Frustrating spins 2 on a tetrahedron with a dangling site

All 5 sites have spin s = 2. H = Σ J Sᵢ·Sⱼ over 7 bonds:
J = 2 on 1–2, 1–4, 2–3, 3–4
J = 1 on 4–5
J = x on 1–3, 2–4
As x rises from 0, bound the first point x* at which the ground state's total spin changes.

Bounds are rounded outwards (lower ones down, upper ones up), and the intercepts and slopes of the states' lines are rounded up.

Write H = A + xB. For x ≤ 0, Lieb–Mattis applies to the sublattices {1,3,5} and {2,4}, of spins 3×2 = 6 and 2×2 = 4, so S = 2. Let E be the lowest energy with S = 2, and F that of the other 10 sectors. Certified diagonalization (<0.1 s) gives, at x = 0:
S | multiplets | energy ≥ | slope ⟨B⟩ ≤
0 | 16 | −35.853 | 7.861
1 | 45 | −39.740 | 7.904
2 | 65 | −42.923 | 7.947
3 | 70 | −39.478 | 7.874
4 | 64 | −34.417 | 7.841
5 | 51 | −27.550 | 7.836
The 5 sectors left out have energy ≥ −18.781.

Split B into solvable pieces:
  S₁·S₃ ≥ −2×(2 + 1) = −6
  S₂·S₄ ≥ −2×(2 + 1) = −6
So B ≥ −6 − 6 = −12. By Weyl, F ≥ −39.74 − 12x while E's state at x = 0 gives E ≤ −42.922 + 7.947x, so x* ≥ 3.182/19.947 ≥ 0.159.

E and F are concave, so they lie above their chords and below their states' lines ⟨A⟩ + x⟨B⟩. The spin holds while one of E's lines is under F's chords, and has changed once one of F's lines is under E's chords.
x = 2: E ≥ −27.222 with line −4.464 − 11.378x, and F ≥ −26.796 (S = 1) with line −8.167 − 9.314x.
  [0, 2] is safe: at worst, where two of E's lines meet at 38.458/19.325, −27.106 < −26.861.

So S = 2 for every x up to 2, and x* is larger, if it exists. Classical spins start to cant near 2.00. Further diagonalization finds a ground state with S = 2 at x = 3, 5 and 10.